A few dressed operators in place of all of T1 and T2: 8 electrons in 7 orbitals of cyclopropanone with its C4–H8 bond stretched to 1.25 Å

Cyclopropanone (C₃H₄O, SMILES O=C1CC1, with its heavy atoms numbered from the left), with its C4–H8 bond stretched from 1.08 to 1.25 Å. Bond lengths in Å: O–C2 1.19; C3–C4 1.54. We keep 8 electrons in 7 atom-centred combinations of RHF/6-31G orbitals, and freeze the other 22. They are 1 = sp(C3→C4), 2 = sp(C4→C3), 3 = sp(C4→H8), 4 = s(H8), 5 = p(O), 6 = p(C2), 7 = p′(O).

H = Σ h_pq E_pq + ½ Σ (pq|rs)(E_pq E_rs − δ_qr E_ps), where E_pq = a_p†a_q + b_p†b_q, and a and b annihilate up and down electrons. Our bounds are for this finite model, defined by these rounded integrals, with h_pq = h_qp, (pq|rs) = (qp|rs) = (rs|pq) and all others zero. Repulsion integrals under 3 were replaced by their mean field. All energies are in millihartree.
h11 = −2369, h22 = −2723, h33 = −2732, h44 = −2131, h55 = −3177, h66 = −2637, h77 = −3177, h12 = −385, h13 = −25, h14 = −19, h16 = −5, h17 = −10, h23 = −107, h24 = −29, h25 = 2, h26 = −4, h27 = 15, h34 = −309, h35 = 3, h36 = −64, h37 = −14, h46 = 7, h47 = 3, h56 = −132, h67 = 1
(11|11) = 752, (11|22) = 450, (11|33) = 344, (11|44) = 233, (11|55) = 198, (11|66) = 323, (11|77) = 206, (22|22) = 754, (22|33) = 629, (22|44) = 346, (22|55) = 198, (22|66) = 321, (22|77) = 206, (33|33) = 775, (33|44) = 454, (33|55) = 194, (33|66) = 303, (33|77) = 202, (44|44) = 779, (44|55) = 158, (44|66) = 216, (44|77) = 162, (55|55) = 819, (55|66) = 375, (55|77) = 703, (66|66) = 649, (66|77) = 372, (77|77) = 746
(12|12) = 12, (13|13) = 4, (23|23) = 65, (24|24) = 4, (34|34) = 12, (56|56) = 6, (57|57) = 39
(11|12) = 9, (11|13) = −20, (11|14) = −7, (11|17) = −7, (11|23) = 19, (11|24) = 12, (11|27) = 6, (11|34) = −6, (11|46) = −3, (11|56) = −9, (22|12) = 9, (22|13) = 5, (22|14) = −3, (22|17) = −6, (22|23) = 28, (22|24) = 15, (22|26) = 3, (22|27) = 7, (22|34) = −21, (22|35) = 3, (22|36) = −6, (22|37) = −4, (22|47) = 3, (22|56) = −8, (33|12) = −10, (33|13) = 16, (33|17) = −4, (33|23) = 22, (33|24) = 6, (33|26) = −3, (33|34) = −6, (33|36) = −8, (33|56) = −6, (44|13) = 11, (44|23) = 16, (44|24) = −12, (44|26) = −3, (44|34) = 12, (44|36) = −3, (55|17) = 5, (55|23) = −5, (55|27) = −5, (55|35) = 3, (55|36) = −4, (55|56) = −17, (66|13) = −4, (66|14) = −3, (66|23) = −7, (66|24) = 5, (66|34) = −4, (66|36) = −5, (66|37) = 4, (66|56) = −8, (77|17) = 5, (77|23) = −6, (77|27) = −5, (77|35) = 3, (77|36) = −4, (77|56) = −13
(12|23) = 6, (13|23) = −4, (23|24) = −3, (23|34) = 4, (23|36) = −3

Can we bound the energy E of the lowest singlet to within 0.2 with a few well-chosen sums of cubic operators? The variational 2-RDM (two-electron reduced density matrix) lower bound, or bootstrap, is a semidefinite program. Its unknowns are the one- and two-body moments (expectation values), and it minimizes ⟨H⟩ under conditions that the true state meets. The moments that it finds, the minimizer, need not be those of any state. They can be taken real, and averaged over spin rotations. We start with the sum rules ⟨N⟩ = 8, ⟨E_pq N⟩ = 8⟨E_pq⟩ and ⟨S²⟩ = 0, and with ⟨O†O⟩ ≥ 0 for every O that removes two electrons (the P condition), adds two (Q) or moves one (G). The three-index conditions T1 and T2 are large, so we impose them only on a few chosen operators, such as eigenvectors of their matrices at the current minimizer. Each can give a separate inequality, or a row of a small matrix, which covers their combinations too. At each step we try further conditions, shortlist them by their results, and from that list keep the cheapest that meets the target, or else the cheapest that gains at least nine tenths as much as the best.

For orbital 1, say, α1 = a1†a1, β1 = b1†b1, α1′ = 1 − α1, n1 = E11, m1 = 2 − n1, q1 = n1 − 1, S1 is its spin, and s1 projects on single occupation. A configuration lists the number of electrons in each orbital. The upper bound comes from a trial state, here the lowest singlet eigenvector, at −14440.789. Its main configurations, with their weights rounded down, are 1111112 22.2%, 1111202 11.3%, 1120112 8.6%, 0211112 7.6%, 2011112 7.3%, 1102112 5.4%. Numbers are computed in floating point unless they are called proved. Proved bounds are rounded outwards. Unproved energies and gains can be off by 1 in their last digit, as we round them so that they add up. Working uses the printed numbers, an expectation value given without working uses the unrounded moments, and a 0 may be a small number rounded.

Step 1. P, Q and G give −14442.757, which leaves a gap of 1.968. We show a few of the moments, rounded, in units of 10⁻⁴. We mostly pick ones that differ a lot from the trial state's, or that a test below depends on.
moment | meaning | trial state | minimizer
S1·S2 | spin correlation of sp(C3→C4) and sp(C4→C3) | −4448 | −4473
S2·S3 | spin correlation of sp(C4→C3) and sp(C4→H8) | 112 | 167
S3·S5 | spin correlation of sp(C4→H8) and p(O) | 40 | 140
S3·S6 | spin correlation of sp(C4→H8) and p(C2) | −104 | −212
S4·S6 | spin correlation of s(H8) and p(C2) | 34 | 128
E63 | an electron from sp(C4→H8) to p(C2) | 1361 | 1430
E32² | a pair from sp(C4→C3) to sp(C4→H8) | −66 | −125
Against the trial state, the minimizer changes the terms of H that move no electrons by −3.11. Among the others, it saves most on moving an electron from sp(C4→H8) to p(C2) (−1.32).

Erdahl's T1 condition is ⟨O†O + OO†⟩ ≥ 0 for any sum O of products of three annihilators. The three-body terms cancel. T2 is like T1, but for products of a creator followed by two annihilators.
We count one eigenvector for each spin multiplet, and mark the quartets with a star. T1's lowest eigenvalues are −33, −30, −26, −23, −21, −20, −19*, −19*. T2's lowest eigenvalues are −104, −98, −53, −51, −48, −45, −42, −40. The lowest eigenvector of T2 begins 0.42 a5†b6a6 + 0.40 b6†b6b5 + 0.39 a6†b5a5 − 0.29 b5†b6b5 − 0.26 a5†a6b5. These terms carry 64% of its weight, and on their own give ⟨O†O + OO†⟩ = 1092, so the small terms are what makes it negative.

To find the numbered tests, we scan thousands of simple three-index inequalities at the minimizer, and pick a few that it breaks, favouring short ones with a large estimated gain.

(1) This tests the amplitude for moving two electrons from sp(C4→C3) and p′(O) to sp(C3→C4) with the T2 operators u = b2†a1a2, v = b1†a2a7 and w = b3†a1a3, writing (u,v) for ⟨u†v + vu†⟩.
(u,u) = ⟨α1α2β2′ + α1′α2′β2⟩ = ⟨½ s2 + ⅔ S1·S2⟩ = ½(5973) + ⅔(−4473) = 4.5
(v,v) = ⟨β1′α2α7 + β1α2′α7′⟩ = ⟨¼ − ¼ q1 + ¼ q2 − ¼ q1q2 + ¼ q1m7 − ¼ q2m7 + ⅓ S1·S2 + ⅓ S1·S7 + ⅓ S2·S7⟩ = 2500 − ¼(−26) + ¼(36) − ¼(−4011) + ¼(7) − ¼(9) + ⅓(−4473) + ⅓(−6) + ⅓(−6) ≈ 2023
(w,w) = ⟨α1α3β3′ + α1′α3′β3⟩ = ⟨½ s3 + ⅔ S1·S3⟩ = ½(6068) + ⅔(−165) = 2924
(u,v) = ⟨a1†b1†b2a7⟩ = ⟨½ E12E17⟩ = ½(168) = 84
(u,w) = ⟨−a2†b3†b2a3⟩ = ⟨⅔ S2·S3⟩ = ⅔(167) ≈ 111
(v,w) = 0
For O = 20u − v − w, (O,O) = 400(4.5) + 2023 + 2924 − 40(84) − 40(111) + 2(0) = −1053, which is impossible. The trial state gives 1777. Mixing in 1053/2830 ≈ 37% of the trial state would repair it, so alone it can close at most that much of the gap.

T2′ extends T2 by letting each of its two squares add its own single annihilators, on any of the same orbitals, to O. Three sets in braces give the orbitals for each of O's three factors. Eigenvectors halfway to the trial state are taken at the mean of its moments and the minimizer's.
A condition's cost is its number of Lagrange multipliers: one for an equation or inequality, and r(r + 1)/2 for each spin block with r rows, which makes 3724 for P, Q and G. Its gain is the rise in the bound when we add it and solve again.
To search for good orbitals for a type of condition, we estimate the gains of many choices, solve with up to three of the most promising, and list the best. Other candidates may just take the orbitals of a numbered test. In all we solve with 13 conditions, and list 11.
condition | cost | gain
lowest T2 eigenvector | 1 | 0.014
(1) alone | 1 | 0.041
6 lowest T1 eigenvectors as separate inequalities | 6 | 0.135
6 lowest T2 eigenvectors as separate inequalities | 6 | 0.047
12 lowest T1 eigenvectors as separate inequalities | 12 | 0.139
6 lowest T1 eigenvectors as one matrix | 21 | 0.247
6 lowest T1 eigenvectors halfway to the trial state as one matrix | 21 | 0.568
6 lowest T2 eigenvectors as one matrix | 21 | 0.066
T1 on {1}{3,4}{1,2,3} | 51 | 0.163
12 lowest T2 eigenvectors as one matrix | 78 | 0.275
T2′ on the commutators [H, a_p] | 231 | 0.000
We keep the 6 lowest T1 eigenvectors halfway to the trial state as one matrix, and the gap falls to 1.400.

Step 2.
moment | meaning | trial state | minimizer
q2q3 | excess electrons in sp(C4→C3) times excess electrons in sp(C4→H8) | −264 | −303
S1·S2 | spin correlation of sp(C3→C4) and sp(C4→C3) | −4448 | −4460
S3·S5 | spin correlation of sp(C4→H8) and p(O) | 40 | 96
S4·S6 | spin correlation of s(H8) and p(C2) | 34 | 87
E63 | an electron from sp(C4→H8) to p(C2) | 1361 | 1408

T1's lowest eigenvalues are −31, −25, −24, −21, −19, −17, −17, −15. T2's lowest eigenvalues are −94, −87, −42, −41, −37, −37, −34, −33. The lowest eigenvector of T2 begins 0.42 a5†b6a6 + 0.41 a6†b5a5 + 0.39 b6†b6b5 − 0.29 b5†b6b5 − 0.26 a5†a6b5. These terms carry 65% of its weight, and on their own give ⟨O†O + OO†⟩ = 1149.

(2) This tests the amplitude for moving an electron from sp(C4→H8) to s(H8) with the T1 operators u = a1a2a3, v = a1a2a4 and w = a3a4a6.
(u,u) = ⟨α1α2α3 + α1′α2′α3′⟩ = ⟨¼ + ¼ q1q2 + ¼ q1q3 + ¼ q2q3 + ⅓ S1·S2 + ⅓ S1·S3 + ⅓ S2·S3⟩ = 5
(v,v) = ⟨α1α2α4 + α1′α2′α4′⟩ = ⟨¼ + ¼ q1q2 + ¼ q1q4 + ¼ q2q4 + ⅓ S1·S2 + ⅓ S1·S4 + ⅓ S2·S4⟩ = 3
(w,w) = ⟨α3α4α6 + α3′α4′α6′⟩ = ⟨¼ + ¼ q3q4 + ¼ q3q6 + ¼ q4q6 + ⅓ S3·S4 + ⅓ S3·S6 + ⅓ S4·S6⟩ = 5
(u,v) = ⟨−a4†a3 + a4†a3α1 + a4†a3α2⟩ = ⟨−⅙ E43 + ⅙ E43q1 + ⅙ E43q2 − ⅙ E13E41 − ⅙ E23E42⟩ = 7
(u,w) = ⟨a4†a6†a2a1⟩ = ⟨⅙ E41E62 − ⅙ E61E42⟩ = 4
(v,w) = ⟨−a3†a6†a2a1⟩ = ⟨−⅙ E31E62 + ⅙ E61E32⟩ = 0
For O = 3u − 3v − w, (O,O) = 9(5) + 9(3) + 5 − 18(7) − 6(4) + 6(0) = −73, which is impossible. The trial state gives 9.3.

We solve with 11 conditions, and list 10.
condition | cost | gain
(2) alone | 1 | 0.019
6 lowest T1 eigenvectors as separate inequalities | 6 | 0.082
6 lowest T2 eigenvectors as separate inequalities | 6 | 0.028
12 lowest T1 eigenvectors as separate inequalities | 12 | 0.118
6 lowest T1 eigenvectors as one matrix | 21 | 0.170
6 lowest T2 eigenvectors as one matrix | 21 | 0.030
6 lowest T2 eigenvectors halfway to the trial state as one matrix | 21 | 0.277
T2 on {3,4}†{2}{1,2} | 24 | 0.004
12 lowest T2 eigenvectors as one matrix | 67 | 0.166
6 lowest T1 eigenvectors in one matrix with those kept | 78 | 0.238
We keep the 6 lowest T2 eigenvectors halfway to the trial state as one matrix, and the gap falls to 1.123.

Step 3.
moment | meaning | trial state | minimizer
S3·S5 | spin correlation of sp(C4→H8) and p(O) | 40 | 84
S3·S6 | spin correlation of sp(C4→H8) and p(C2) | −104 | −155
S4·S6 | spin correlation of s(H8) and p(C2) | 34 | 77
E63 | an electron from sp(C4→H8) to p(C2) | 1361 | 1401
E32² | a pair from sp(C4→C3) to sp(C4→H8) | −66 | −107

T1's lowest eigenvalues are −18, −16, −14, −14, −13, −11, −10, −8.8. T2's lowest eigenvalues are −27, −25, −22, −21, −20, −20*, −19, −19. The lowest eigenvector of T2 begins 0.23 b2†b4b3 + 0.22 b1†b4b3 − 0.20 a6†b4a4 − 0.17 a5†b6a4 − 0.17 a4†a6b3. These terms carry 20% of its weight, and on their own give ⟨O†O + OO†⟩ = 180.

We solve with 11 conditions, and list 9.
condition | cost | gain
6 lowest T1 eigenvectors as separate inequalities | 6 | 0.103
6 lowest T2 eigenvectors as separate inequalities | 6 | 0.132
6 lowest T2 eigenvectors as one matrix | 16 | 0.160
6 lowest T2 eigenvectors halfway to the trial state as one matrix | 16 | 0.181
6 lowest T1 eigenvectors as one matrix | 21 | 0.134
6 lowest T1 eigenvectors halfway to the trial state as one matrix | 21 | 0.182
6 lowest T2 eigenvectors in one matrix with those kept | 67 | 0.192
6 lowest T1 eigenvectors in one matrix with those kept | 78 | 0.187
T1 on {1,2}{1,7}{2,3} | 88 | 0.033
We keep the 6 lowest T2 eigenvectors halfway to the trial state as one matrix, and the gap falls to 0.942.

Step 4.
moment | meaning | trial state | minimizer
S3·S5 | spin correlation of sp(C4→H8) and p(O) | 40 | 79
S3·S6 | spin correlation of sp(C4→H8) and p(C2) | −104 | −149
S4·S6 | spin correlation of s(H8) and p(C2) | 34 | 69
E63 | an electron from sp(C4→H8) to p(C2) | 1361 | 1398
E32² | a pair from sp(C4→C3) to sp(C4→H8) | −66 | −96
Against the trial state, the minimizer changes the terms of H that move no electrons by −1.47. Among the others, it saves most on moving an electron from sp(C4→H8) to p(C2) (−0.70).

T1's lowest eigenvalues are −12, −9.9, −9.6, −8.4, −7.0, −6.3*, −6.3, −6.1*. T2's lowest eigenvalues are −23, −22, −16, −15, −15, −14, −13, −13. The lowest eigenvector of T2 begins 0.49 a6†b5a5 − 0.37 b5†b6b5 − 0.30 a5†a6b5 + 0.28 b6†b6b5 + 0.23 a5†b6a6. These terms carry 60% of its weight, and on their own give ⟨O†O + OO†⟩ = 1841.

We solve with 11 conditions, and list 9.
condition | cost | gain
6 lowest T1 eigenvectors as separate inequalities | 6 | 0.050
6 lowest T2 eigenvectors as separate inequalities | 6 | 0.064
12 lowest T1 eigenvectors as separate inequalities | 12 | 0.058
12 lowest T2 eigenvectors as separate inequalities | 12 | 0.076
6 lowest T1 eigenvectors as one matrix | 16 | 0.064
6 lowest T2 eigenvectors as one matrix | 21 | 0.072
6 lowest T1 eigenvectors in one matrix with those kept | 67 | 0.091
T1 on {1}{1,2,7}{2,3,4} | 120 | 0.023
6 lowest T2 eigenvectors in one matrix with those kept | 154 | 0.118
We keep the 6 lowest T2 eigenvectors in one matrix with those kept, and the gap falls to 0.824.

Step 5.
moment | meaning | trial state | minimizer
S3·S5 | spin correlation of sp(C4→H8) and p(O) | 40 | 69
S3·S6 | spin correlation of sp(C4→H8) and p(C2) | −104 | −135
S4·S6 | spin correlation of s(H8) and p(C2) | 34 | 60
E32 | an electron from sp(C4→C3) to sp(C4→H8) | 238 | 247
E63 | an electron from sp(C4→H8) to p(C2) | 1361 | 1386

T1's lowest eigenvalues are −6.8, −5.5, −5.1, −4.1, −3.8, −3.4, −3.3, −2.9*. T2's lowest eigenvalues are −8.8, −8.3, −8.2, −7.4, −7.2, −7.1, −6.9, −6.6. The lowest eigenvector of T2 begins 0.36 b1†b6b5 + 0.26 a5†b6a6 + 0.21 a1†a6b5 + 0.18 a4†b5a5 + 0.18 a3†b6a6. These terms carry 31% of its weight, and on their own give ⟨O†O + OO†⟩ = 551.

We solve with 11 conditions, and list 9.
condition | cost | gain
6 lowest T1 eigenvectors as separate inequalities | 6 | 0.038
6 lowest T2 eigenvectors as separate inequalities | 6 | 0.054
12 lowest T2 eigenvectors as separate inequalities | 12 | 0.070
6 lowest T1 eigenvectors as one matrix | 21 | 0.063
6 lowest T2 eigenvectors as one matrix | 21 | 0.066
12 lowest T1 eigenvectors as one matrix | 58 | 0.092
6 lowest T1 eigenvectors in one matrix with those kept | 78 | 0.083
T1 on {3}{1,4,6}{2,3,4} | 120 | 0.004
6 lowest T2 eigenvectors in one matrix with those kept | 277 | 0.109
We keep the 6 lowest T2 eigenvectors in one matrix with those kept, and the gap falls to 0.715.

Step 6.
moment | meaning | trial state | minimizer
S3·S5 | spin correlation of sp(C4→H8) and p(O) | 40 | 60
S3·S6 | spin correlation of sp(C4→H8) and p(C2) | −104 | −128
S4·S6 | spin correlation of s(H8) and p(C2) | 34 | 53
E63 | an electron from sp(C4→H8) to p(C2) | 1361 | 1378
E32² | a pair from sp(C4→C3) to sp(C4→H8) | −66 | −76

T1's lowest eigenvalues are −3.8, −3.5, −3.2, −3.1, −2.8, −2.4, −2.2, −2.2. T2's lowest eigenvalues are −6.5, −6.2, −5.9, −5.5, −5.4, −5.2, −5.0, −4.8. The lowest eigenvector of T2 begins 0.23 b3†b2b1 − 0.22 a6†b5a5 + 0.18 b3†b6b5 − 0.16 a2†b1a1 + 0.15 b3†b3b2. These terms carry 18% of its weight, and on their own give ⟨O†O + OO†⟩ = 443.

condition | cost | gain
lowest T1 eigenvector | 1 | 0.016
6 lowest T1 eigenvectors as separate inequalities | 6 | 0.043
6 lowest T2 eigenvectors as separate inequalities | 6 | 0.057
6 lowest T1 eigenvectors as one matrix | 21 | 0.053
6 lowest T2 eigenvectors as one matrix | 21 | 0.063
12 lowest T2 eigenvectors as one matrix | 67 | 0.083
6 lowest T1 eigenvectors in one matrix with those kept | 78 | 0.064
6 lowest T2 eigenvectors in one matrix with those kept | 436 | 0.100
We keep the 6 lowest T2 eigenvectors in one matrix with those kept, and the gap falls to 0.615.

We stop here, at our limit of six steps.

These six additions cost 925, and fall short of the target. Leaving out each addition in turn would lose 0.038, 0.000, 0.000, 0.000, 0.000 and 0.100. For comparison, P, Q and G would leave 0.379 with all of T1 at a cost of 6958, or 0.023 with all of T2′ at a cost of 74781.

For the conditions that we kept, the Lagrange multipliers write H as a constant plus terms with nonnegative expectation values (a sum-of-squares certificate, too long to print). Rounding them and the trial state, checking in exact arithmetic and rounding the result outwards proves −14441.404 ≤ E ≤ −14440.788.
Evaluating the certificate in the trial state shows where the remaining gap is, rounded so as to add up: 0.024 in P, 0.092 in Q, 0.265 in G, 0.051 in step 1's addition, 0.028 in step 5's addition and 0.155 in step 6's addition. The other conditions have under 0.001 each.